Carrying a lower bound's operators from one molecule to another: one C–C π bond and one C–Cl σ bond of cis-dichloroethylene with its C3–Cl4 bond stretched to 3.50 Å

cis-dichloroethylene (C₂H₂Cl₂, SMILES Cl/C=C\Cl, with its heavy atoms numbered from the left), with its C3–Cl4 bond stretched from 1.71 to 3.50 Å. Bond lengths in Å: C2–C3 1.32. We keep 4 electrons in 4 atom-centred combinations of RHF/6-31G orbitals, and freeze the other 44. They are 1 = p(C3→Cl4), 2 = p(Cl4→C3), 3 = pz(C2), 4 = pz(C3).

Let a_p and b_p remove an up and a down electron from orbital p, and E_pq = a_p†a_q + b_p†b_q. Then H = Σ h_pq E_pq + ½ Σ (pq|rs) (E_pq E_rs − δ_qr E_ps) is defined by these rounded integrals, with h_pq = h_qp and (pq|rs) = (qp|rs) = (rs|pq). Any others are set to zero. That can drop small repulsion integrals, apart from their mean field, which we add to h. With that and the rounding, this H is only a model of the active space. Energies are in millihartree.
h11 = −1350, h22 = −1023, h33 = −1147, h44 = −1328, h12 = −37, h34 = −151
(11|11) = 619, (11|22) = 189, (11|33) = 317, (11|44) = 543, (22|22) = 483, (22|33) = 134, (22|44) = 168, (33|33) = 625, (33|44) = 329, (44|44) = 612
(12|12) = 3, (13|13) = 2, (14|14) = 35, (34|34) = 5
(11|12) = −16, (11|34) = −7, (22|12) = −2, (33|12) = −10, (33|34) = −7, (44|12) = −17, (44|34) = −4
(13|14) = −2

E₀ is the lowest energy of this finite-basis H for 4 electrons with total spin 0. ⟨H⟩ is linear in the moments γ_pq = ⟨E_pq⟩ and Γ(pq|rs) = ⟨E_pq E_rs⟩ − δ_qr γ_ps, the spin-free one- and two-electron reduced density matrices (RDMs). As H is real, we can take the state to be real, with γ_pq = γ_qp and Γ(pq|rs) = Γ(rs|pq) = Γ(qp|sr). Minimizing ⟨H⟩ over all values of the moments that meet a chosen set of necessary conditions is a semidefinite program, and gives a lower bound (the variational 2-RDM method, or bootstrap).

Our operators are the excitations E_pq, the triplet excitations M_pq = √6 b_p†a_q, the singlet pairs S_pq = b_q a_p + b_p a_q, the triplet pairs T_pq = √6 a_q a_p, the hole pairs S† and T†, and c_p = √2 a_p and c†. The square roots only clear fractions. Averaging a state over all directions of its spin leaves γ and Γ unchanged, so we always do so, for trial states too. Then γ and Γ determine the averages of our operators' products. Normal ordering gives
⟨E_pq†E_rs⟩ = δ_pr γ_qs + Γ(qp|rs)
⟨M_pq†M_rs⟩ = 3δ_pr γ_qs − Γ(qp|rs) − 2Γ(qs|rp)
⟨S_pq†S_rs⟩ = Γ(pr|qs) + Γ(ps|qr)
For holes, add 2δ_pq w_rs + 2δ_rs w_pq − δ_ps w_rq − δ_rq w_ps to each Γ(pq|rs), where w = δ − γ.

The N-representability conditions that we impose are:
- Sum rules, two for the number of electrons and one for the total spin: Σ γ_pp = 4, Σ_r Γ(pq|rr) = 3γ_pq and Σ_r Γ(pr|rq) = 0.
- Box bounds: 0 ≤ γ_pp ≤ 2, 0 ≤ Γ(pp|qq) ≤ 4, and any other γ is within ±1 and Γ within ±2.
- ⟨A†A⟩ ≥ 0 for each single operator A above.
- The square O†O has ⟨O†O⟩ ≥ 0 for every real combination O of the operators in a chosen basis, so that their moment matrix ⟨A†B⟩ is positive semidefinite. It has a block for each type of operator, and the constant 1 counts as type E. Complete blocks give the P (S, T), Q (S†, T†) and G (E, M) conditions.

This H is small enough to diagonalize, so we do that first. To make a trial state, we take the main kets of the exact lowest state, and optimize and round their amplitudes. This trial state, which we don't normalize, gives an upper bound. In its kets, pq creates the singlet pair a_p†b_q† + a_q†b_p†, and pp creates a_p†b_p†.
ψ = 20|12 34⟩ + 16|22 34⟩ + 13|12 33⟩ + 12|22 44⟩ + 11|12 44⟩ + 8|22 33⟩ + 4|11 34⟩ + 3|11 33⟩ + 2|11 44⟩ + 2|14 23⟩
Its energy is U ≈ −3465.247. The orbitals hold 0.76, 1.24, 1.01 and 0.99 electrons. By the gap we mean U minus the lower bound, and by a gain or loss a rise or fall of the lower bound. We also solve with complete blocks beforehand, and use that bound and E₀ to judge our progress and decide when to stop.

We start with these operators in the basis:
Complete blocks: T†
The bound is then −3930.

At each step we look for single operators or small groups that would rule out the current minimizer, and shortlist them, mainly by cheap estimates that use ψ. We try each candidate by solving again, and keep the one that raises the bound most per operator. Those that we show or work through are picked afterwards: the winner, and a sample that favours large gains and violations. Choices are made before rounding, and ties or very near ties are broken arbitrarily. Gains, losses and computed bounds follow from the rounded gaps, so a very small gain or loss shows as zero. Moments, matrix entries, weights and other diagnostics are each rounded from unrounded values, so they can disagree in the last digits, or show as zero when small. Numbers are computed in floating point unless they are called proved. Proved bounds are rounded outwards, and the windows between them come from the printed numbers, as do percentages. By the minimizer we mean the optimal moments, taken near their analytic centre if they aren't unique.

The dual solution is a certificate: it writes ⟨H⟩ as the bound plus nonnegative terms, such as weighted squares. A term's slack is its value in ψ, so the slacks add up to the gap and show where the bound, or ψ, falls short. In a tight certificate, an operator's square can therefore have a large weight only if the operator nearly annihilates ψ. A certificate's split into squares isn't unique, so squares that we quote in different places can come from different splits.

Step 1. The gap is 465. We try 22 candidates, and show 10.
Terms with most slack, taking at most one from each block: 35(2 + Γ(14|14)) has 70; the square of T14† − 0.51 T23† + 0.3 T13† + 0.09 T24† with weight 71 has 54.
(a) The minimizer has Γ(13|13) = −2 (0.00 in ψ; coefficient 2 in ⟨H⟩, counting every term with this moment), Γ(13|14) = 2 (0.00 in ψ; coefficient −4 in ⟨H⟩), Γ(33|34) = 2 (0.45 in ψ; coefficient −14 in ⟨H⟩), Γ(11|11) = 0, Γ(33|33) = 0, Γ(33|44) = 0.81 and Γ(34|43) = 0.81. For O = S11 + S33 − 0.9 S34,
⟨O†O⟩ = 2Γ(11|11) + 2Γ(33|33) + 0.81[Γ(33|44) + Γ(34|43)] + 4Γ(13|13) − 3.6Γ(13|14) − 3.6Γ(33|34) = 0.00 + 0.00 + 1.31 − 8.00 − 7.20 − 7.20 = −21.09, against 0.2 in ψ.
Adding S11, S33 and S34 would constrain Γ(33|34), Γ(13|14) and Γ(13|13), whose box-bound terms have slack 9 + 8 + 4 = 21. They gain 24.
(b) The minimizer has Γ(14|14) = −2 (0.00 in ψ; coefficient 35 in ⟨H⟩) and Γ(44|44) = 0. For O = S11 + S44,
⟨O†O⟩ = 2Γ(11|11) + 2Γ(44|44) + 4Γ(14|14) = 0.00 + 0.00 − 8.00 = −8.00, against 0.62 in ψ.
Adding S11 and S44 would constrain Γ(14|14), whose box-bound term has slack 70. They gain 70.
(c) The minimizer has γ11 = 1, γ33 = 1, Γ(11|33) = 1.62 and Γ(13|31) = −0.24. For O = M13 − M31,
⟨O†O⟩ = [3γ33 − 2Γ(11|33) − Γ(13|31)] + [3γ11 − 2Γ(11|33) − Γ(13|31)] + 6Γ(13|13) = 0.00 + 0.00 − 12.00 = −12.00, against 2.7 in ψ.
Adding M13 and M31 would constrain Γ(13|13), whose box-bound term has slack 4. They gain 4. The new minimizer satisfies this square mainly by moving Γ(13|13) from −2 to 0.
Gains from other candidates: E11 and E12 → 28; E11 and E33 → 54; E14 and E41 → 55; M21 and M22 → 54; S11 and S12 → 37; S11, S33 and S44 → 84; S12† and S22† → 66.
We keep S11 and S44.

In tables, O combines the new operators, and perhaps some already in the basis, so that its square has a negative average at the minimizer.

Steps 2 to 15, showing only what we keep:
step | gap | add | O | ⟨O†O⟩ | in ψ | gain
2 | 395 | S12 | S11 − 0.8 S12 | −5.4 | 0.50 | 37
3 | 358 | E22, E44 | E22 − E44 | −1.3 | 0.50 | 50
4 | 308 | E12 | E44 − 0.9 E12 − 0.9 E22 | −4.0 | 1.6 | 47
5 | 261.4 | E11, E33, E34, E43 | E34 − 0.9 E33 + 0.9 E43 − 0.6 E11 | −11 | 1.1 | 145.0
6 | 116.4 | E21 | E21 − E22 + 0.8 E12 | −4.3 | 1.0 | 40.9
7 | 75.5 | S22 | S11 + 0.9 S22 − 0.6 S12 | −2.0 | 0.20 | 10.5
8 | 65.0 | S34 | S11 − 0.8 S34 | −5.2 | 1.0 | 8.9
9 | 56.1 | S33 | S11 + S33 | −7.5 | 0.65 | 16.3
10 | 39.8 | S12†, S22† | S22† + 0.3 S12† | −0.18 | 0.012 | 15.1
11 | 24.72 | S13, S14 | S14 − 0.7 S13 | −0.60 | 0.051 | 8.88
12 | 15.84 | S11†, S33†, S34†, S44† | S12† + S34† + 0.8 S44† + 0.7 S11† + 0.6 S33† | −5.1 | 0.28 | 6.19
13 | 9.65 | E31, E41 | E41 + 0.6 E31 | −0.25 | 0.069 | 3.46
14 | 6.19 | E23 | E41 + 0.6 E31 − 0.3 E23 | −0.014 | 0.10 | 0.15
15 | 6.04 | E24 | E41 − 0.9 E23 + 0.6 E31 + 0.5 E24 | −0.028 | 0.13 | 0.12

With 26 operators added, the gap is 5.92. We stop here, after trying one more step and undoing it, because its best candidate, S13† and S14†, would gain 0.05, which is only 0.025 per operator. The gap misses our target of 5.49 by a factor of about 1.08, so we loosen our target for the next molecule by that factor. We try removing each operator in turn, and drop S22, T13†, T14†, T23† and T24†, which add little. The gap is then 5.94.

The sum-of-squares certificate for the conditions that we chose, rounded to rational numbers and verified in exact arithmetic, proves E₀ ≥ −3471.19. These are some of its main squares:
weight | operator | slack
120 | E33 − 0.63 E44 − 0.57 E34 + 0.47 E43 + … | 0.8
66 | E22 − 0.61 E21 − 0.61 E11 − 0.4 E44 + … | 0.8
16 | S34 − 0.88 S44 − 0.69 S33 + … | 0.01
13 | S34† + 0.96 S33† + 0.62 S44† + 0.16 S11† + … | 0.1
The operator E33 − E34 takes an electron from the antibonding combination of pz(C2) and pz(C3), φ3 − φ4 (where φ_p is orbital p), which holds only 0.11 electrons. So its square averages to only 0.31 in ψ, against 1.3 for E33 alone.
The operator S34 − S33 takes an electron from the antibonding combination of pz(C3) and pz(C2), φ4 − φ3, which holds only 0.11 electrons. So its square averages to only 0.20 in ψ, against 1.4 for S34 alone.
The operator S34† + S44† puts an electron into the bonding combination of pz(C2) and pz(C3), φ3 + φ4, which already holds 1.89 electrons. So its square averages to only 0.20 in ψ, against 1.4 for S34† alone.

With the trial state, we have proved −3471.19 ≤ E₀ ≤ −3465.24, a window of 5.95. Our earlier diagonalization gave E₀ ≈ −3465.68, so the lower bound is off by 5.51 and the upper by 0.44.

The next molecule: Diazirine (CH₂N₂, SMILES C1N=N1, with its heavy atoms numbered from the left), with its N2–N3 bond stretched from 1.22 to 1.40 Å. We keep 4 electrons in 4 atom-centred combinations of RHF/cc-pVDZ orbitals, and freeze the other 18. They are 1 = p(N2), 2 = p(N3), 3 = sp(N3→N2), 4 = sp(N2→N3). We choose molecules whose active orbitals, when localized, have the same pattern of σ and π bonds, if any. We number each one's orbitals to match the last as well as we can, by their integrals and mean-field density, and carry each operator over by those numbers. H now has these integrals:
h11 = −1932, h22 = −1932, h33 = −2251, h44 = −2251, h12 = −94, h34 = −505
(11|11) = 701, (11|22) = 347, (11|33) = 407, (11|44) = 694, (22|22) = 701, (22|33) = 694, (22|44) = 407, (33|33) = 899, (33|44) = 525, (44|44) = 899
(12|12) = 6, (13|13) = 3, (14|14) = 61, (23|23) = 61, (24|24) = 3, (34|34) = 16
(11|12) = −16, (22|12) = −16, (33|12) = −10, (33|34) = 18, (44|12) = −10, (44|34) = 18
(12|34) = 7, (13|14) = 2, (13|23) = 5, (13|24) = 2, (14|23) = 16, (14|24) = 5, (23|24) = 2

As before, we first diagonalize H, solve with complete blocks, and make a trial state:
ψ = 50|12 34⟩ + 40|12 33⟩ + 40|12 44⟩ + 32|11 33⟩ + 32|22 44⟩ + 27|11 34⟩ + 27|22 34⟩ + 16|11 44⟩ + 16|22 33⟩ + 4|14 23⟩ − 3|33 44⟩
Its energy is U ≈ −6301.737, and its correlation energy, counted from the determinant of its most occupied natural orbitals, is 94. The orbitals hold 1.00, 1.00, 1.00 and 1.00 electrons.

With the same 27 operators, the bound is −6401.3 and the gap is 99.6. This is what removing some of them would lose, for the last H and for this one:
operator | loss before | loss now
E11 | 31.6 | 88.8
E33 | 16.28 | 218
E41 | 0.68 | 2.1
E43 | 18.69 | 37.4
T12† | 0.22 | 2.3
T34† | 0.22 | 2.3

Steps 1 and 2, showing only what we keep:
step | gap | add | O | ⟨O†O⟩ | in ψ | gain
1 | 99.6 | E32 | E32 + 0.9 E41 | −3.0 | 0.05 | 71.0
2 | 28.60 | E42 | E31 + E42 | −3.0 | 0.31 | 10.78

If a square averages to −v at the minimizer, forcing it up to zero should raise the bound by about kv²/2, where k is its stiffness. A new operator often gains more than that, since it allows other squares too. One extra solve gives the stiffness of every square: 1/k = gᵀ(∇²Φ)⁻¹g, where g is the gradient of that average with respect to the independent moments, and Φ = −μ Σ log det is the interior-point solver's barrier, summed over the blocks and scalar inequalities, at the central path's point with μ = gap/200. These estimates can be a poor guide, so we leave them out at steps where box bounds account for much of the gap.

Step 3. The gap is 17.82. We try 22 candidates, and show 10.
Terms with most slack: the square of E22 + 0.63 E33 − 0.59 E11 − 0.48 E21 + … with weight 124 has 5.7; the square of S14 − 0.72 S13 with weight 118 has 2.3.
(a) The minimizer has Γ(12|43) = 0.56 (0.70 in ψ; coefficient 14 in ⟨H⟩) and Γ(13|32) = −0.49 (−0.43 in ψ; coefficient 10 in ⟨H⟩). For A = S13†, B = S23† and C = S14†,
⟨A†A⟩ = 2 − γ11 − γ33 + Γ(11|33) + Γ(13|31) = 0.62
⟨A†B⟩ = −γ12 + Γ(12|33) + Γ(13|32) = −0.52, ⟨B†B⟩ = 2 − γ22 − γ33 + Γ(22|33) + Γ(23|32) = 0.32
⟨A†C⟩ = −γ34 + Γ(11|34) + Γ(13|41) = −0.47, ⟨B†C⟩ = Γ(12|43) + Γ(13|42) = 0.15, ⟨C†C⟩ = 2 − γ11 − γ44 + Γ(11|44) + Γ(14|41) = 0.32
So O = A + 0.9B + 0.7C has ⟨O†O⟩ = −0.37, against 0.10 in ψ.
Adding S13†, S14† and S23† would give the enlarged matrix the lowest eigenvalue −0.17, whose eigenvector's square has stiffness 310, which suggests a gain of 4.5. They gain 7.71, though none of them helps alone.
(b) The minimizer has Γ(12|43) = 0.56 (0.70 in ψ; coefficient 14 in ⟨H⟩) and Γ(22|33) = 0.85 (0.93 in ψ). For A = S23, B = S24 and C = S14,
⟨A†A⟩ = Γ(22|33) + Γ(23|32) = 0.29
⟨A†B⟩ = Γ(22|34) + Γ(23|42) = 0.47, ⟨B†B⟩ = Γ(22|44) + Γ(24|42) = 0.61
⟨A†C⟩ = Γ(12|43) + Γ(13|42) = 0.15, ⟨B†C⟩ = Γ(12|44) + Γ(14|42) = 0.40, ⟨C†C⟩ = Γ(11|44) + Γ(14|41) = 0.35
So O = A − B + 0.6C has ⟨O†O⟩ = −0.21, against 0.066 in ψ.
Adding S23 and S24 would give eigenvalue −0.094 and stiffness 140, so we expect 0.62. They gain 7.12, and separately they gain 0.29 and 0.05.
(c) The minimizer has Γ(12|22) = 0.453 (0.427 in ψ; coefficient −32 in ⟨H⟩), Γ(22|22) = 0.249 (0.259 in ψ), Γ(11|22) = 0.73 and Γ(12|21) = 0.73. For O = S22 − 0.6 S12,
⟨O†O⟩ = 2Γ(22|22) + 0.36[Γ(11|22) + Γ(12|21)] − 2.4Γ(12|22) = 0.498 + 0.526 − 1.087 = −0.063, against 0.025 in ψ.
Adding S22 would give eigenvalue −0.16 and stiffness 150, so we expect 1.9. It gains 2.14.
Gains from other candidates: E13 and E14 → 1.70; M11, M12 and M22 → 2.24; M12 and M22 → 0.95; M12, M22 and M34 → 2.61; S13† and S14† → 1.52; S13† and S23† → 0.35; S23† and S24† → 0.79.
We keep S23 and S24. The operator S24 − S23 takes an electron from the antibonding combination of sp(N2→N3) and sp(N3→N2), φ4 − φ3, which holds only 0.03 electrons. So its square averages to only 0.033 in ψ, against 0.59 for S24 alone. The new certificate has S24 in the square of S23 − 0.99 S24 + 0.15 S13 + 0.07 S14, with weight 87, and its cross terms with S24 supply −12 of the coefficient −20 of Γ(12|44) in ⟨H⟩.

Step 4. The gap is 10.70. We try 22 candidates, and show 9.
Slack in each block or other part of the certificate, leaving out any that rounds to zero: single operators 0.3, E 6.1, S 3.7, S† 0.5, T† 0.1.
Terms with most slack: the square of E22 − 0.59 E44 − 0.4 E21 − 0.2 E34 + … with weight 142 has 3.1; the square of S24 − 0.96 S13 − 0.85 S23 + 0.81 S14 with weight 49 has 1.8.
The off-diagonal moments that lower the minimizer's energy most, relative to ψ, are Γ(23|23) = −0.038 (−0.009 in ψ; coefficient 61 in ⟨H⟩), Γ(12|43) = 0.62 (0.70 in ψ; coefficient 14 in ⟨H⟩) and γ12 = 0.859 (0.853 in ψ; coefficient −188 in ⟨H⟩).
add | lowest eigenvector of the enlarged matrix | eigenvalue −v | eigenvector's square in ψ | k | kv²/2 | gain
E13 | 0.8 E23 − 0.5 E24 + 0.4 E13 − 0.1 E31 + … | −0.032 | 0.010 | 3700 | 1.9 | 2.89
M12, M21, M22 | 0.8 M12 + 0.6 M22 − 0.2 M21 | −0.15 | 0.017 | 270 | 3.0 | 2.65
M12, M22 | 0.9 M12 + 0.5 M22 | −0.13 | 0.033 | 310 | 2.6 | 2.28
S22 | 0.6 S22 − 0.6 S12 + 0.4 S11 − 0.3 S34 + … | −0.15 | 0.005 | 400 | 4.5 | 4.04
S13†, S14†, S23† | 0.7 S13† + 0.5 S23† + 0.5 S14† | −0.056 | 0.022 | 990 | 1.6 | 3.02
S13†, S23† | 0.8 S23† + 0.6 S13† | −0.0080 | 0.066 | 880 | 0.03 | 0.04
S14†, S23†, S24† | 0.7 S24† + 0.5 S23† + 0.5 S14† | −0.057 | 0.018 | 940 | 1.5 | 2.95
T13, T14, T23 | 0.8 T13 − 0.6 T14 − 0.3 T23 | −0.019 | 0.014 | 2500 | 0.45 | 0.67
T14†, T23†, T24† | 0.8 T24† + 0.6 T23† + 0.3 T14† | −0.019 | 0.014 | 2500 | 0.45 | 0.67
We keep S22, which takes a singlet pair from p(N3). To see why S22 and S12 go together, note that S22|22 34⟩ = S12|12 34⟩. These kets have amplitudes 27 and 50 in ψ, so they cancel in S22 − 0.54 S12. Its square averages to 0.027 in ψ, against 0.52 for S22 alone. The new certificate has S22 in the square of S12 − 0.96 S11 − 0.78 S22 − 0.41 S44 + …, with weight 19.

Step 5. The gap is 6.66. We try 11 candidates, and show 6.
Slack by part: single operators 0.5, E 3.1, S 2.3, S† 0.5, T† 0.3.
Terms with most slack: the square of E22 − 0.96 E44 − 0.9 E11 + 0.86 E33 + … with weight 96 has 1.5; the square of S24 − 0.92 S13 − 0.86 S23 + 0.76 S14 with weight 37 has 1.3; the square of S11† + 0.72 S44† − 0.56 S22† − 0.38 S33† + … with weight 4.9 has 0.37.
Off the diagonal, the energy is lowered most by Γ(14|41) = −0.546 (−0.516 in ψ; coefficient 61 in ⟨H⟩), Γ(23|32) = −0.544 (−0.516 in ψ; coefficient 61 in ⟨H⟩), Γ(14|14) = −0.022 (−0.009 in ψ; coefficient 61 in ⟨H⟩) and Γ(23|23) = −0.019 (−0.009 in ψ; coefficient 61 in ⟨H⟩).
add | eigenvector | −v | in ψ | k | kv²/2 | gain
E13 | 0.7 E23 − 0.4 E24 + 0.3 E32 + 0.2 E13 + … | −0.0083 | 0.0042 | 17000 | 0.59 | 0.60
E13, E14 | 0.5 E14 − 0.4 E13 + 0.4 E24 − 0.4 E23 + … | −0.014 | 0.0042 | 5400 | 0.53 | 1.04
E14 | 0.6 E32 + 0.5 E23 + 0.4 E42 + 0.2 E14 + … | −0.00091 | 0.0040 | 20000 | 0.01 | 0.02
M11, M12, M22 | 0.7 M22 + 0.5 M11 + 0.4 M12 | −0.0087 | 0.015 | 830 | 0.03 | 0.08
M12, M22, M43 | 0.9 M12 + 0.5 M22 + 0.09 M43 | −0.0033 | 0.032 | 1600 | 0.01 | 0.01
S14†, S23†, S24† | 0.7 S24† + 0.7 S23† + 0.3 S14† | −0.0038 | 0.0073 | 3300 | 0.02 | 0.03
We keep E13, which moves an electron from sp(N3→N2) to p(N2). The operator E13 + E23 puts an electron into the bonding combination of p(N2) and p(N3), φ1 + φ2, which already holds 1.85 electrons. So its square averages to only 0.15 in ψ, against 0.52 for E13 alone. The new certificate has E13 in the square of E23 + 0.68 E32 − 0.64 E24 + 0.31 E13 + …, with weight 40.

Step 6. The gap is 6.06. We try 8 candidates, and show 1.
The minimizer has Γ(14|41) = −0.546 (−0.516 in ψ; coefficient 61 in ⟨H⟩). For A = E14, B = E13, C = E23 and D = E32,
⟨A†A⟩ = γ44 + Γ(14|41) = 0.4535
⟨A†B⟩ = γ34 + Γ(13|41) = 0.4816, ⟨B†B⟩ = γ33 + Γ(13|31) = 0.5456
⟨A†C⟩ = Γ(14|32) = −0.4354, ⟨B†C⟩ = Γ(13|32) = −0.4255, ⟨C†C⟩ = γ33 + Γ(23|32) = 0.4548
⟨A†D⟩ = Γ(14|23) = 0.023, ⟨B†D⟩ = Γ(13|23) = −0.010, ⟨C†D⟩ = Γ(23|23) = −0.013, ⟨D†D⟩ = γ22 + Γ(23|32) = 0.45
So O = A − 0.5B + 0.5C − 0.05D has ⟨O†O⟩ = −0.0017, against 0.0053 in ψ.
Adding E14 would give eigenvalue −0.011 and stiffness 5500, so we expect 0.33. It gains 0.44.
We keep E14, which moves an electron from sp(N2→N3) to p(N2). Note that E14|12 44⟩ = E13|12 34⟩. These kets have amplitudes 40 and 50 in ψ, so they cancel in E14 − 0.8 E13. Its square averages to 0.041 in ψ, against 0.48 for E14 alone. The new certificate has E14 in the square of E14 − 0.64 E13 − 0.48 E32 + 0.09 E23 + …, with weight 39, and its cross terms with E14 supply 7.2 of the coefficient 32 of Γ(14|32) in ⟨H⟩.

With 7 operators added, the gap is 5.62. We stop here, because the gap meets our loosened target of 5.93, though it misses the original one of 5.50. Complete blocks would leave 3.28. We try removing each operator in turn, but drop none.

The sum-of-squares certificate for the conditions that we chose, rounded to rational numbers and verified in exact arithmetic, proves E₀ ≥ −6307.36. These are some of its main squares:
weight | operator | slack
160 | E33 − 0.82 E44 + 0.69 E43 − 0.69 E34 + … | 1.0
105 | S34 − 0.62 S33 − 0.62 S44 − 0.06 S11 + … | 0.5
88 | E22 − 0.57 E11 − 0.43 E44 − 0.43 E21 + … | 0.9
69 | S14 − 0.94 S13 + 0.35 S23 − 0.1 S24 | 0.7

With the trial state, we have proved −6307.36 ≤ E₀ ≤ −6301.73, a window of 5.63, or 6.0% of ψ's correlation energy. Our earlier diagonalization gave E₀ ≈ −6301.97, so the lower bound is off by 5.39 and the upper by 0.24.

Here is a summary, with the gap that each H has if we give it the final basis, or complete blocks:
molecule | gap at first | added | dropped | kept | gap then | with the final basis | with complete blocks
1 | 465 | 26 | 5 | 27 | 5.94 | 5.74 | 3.23
2 | 99.6 | 7 | 0 | 34 | 5.62 | 5.62 | 3.28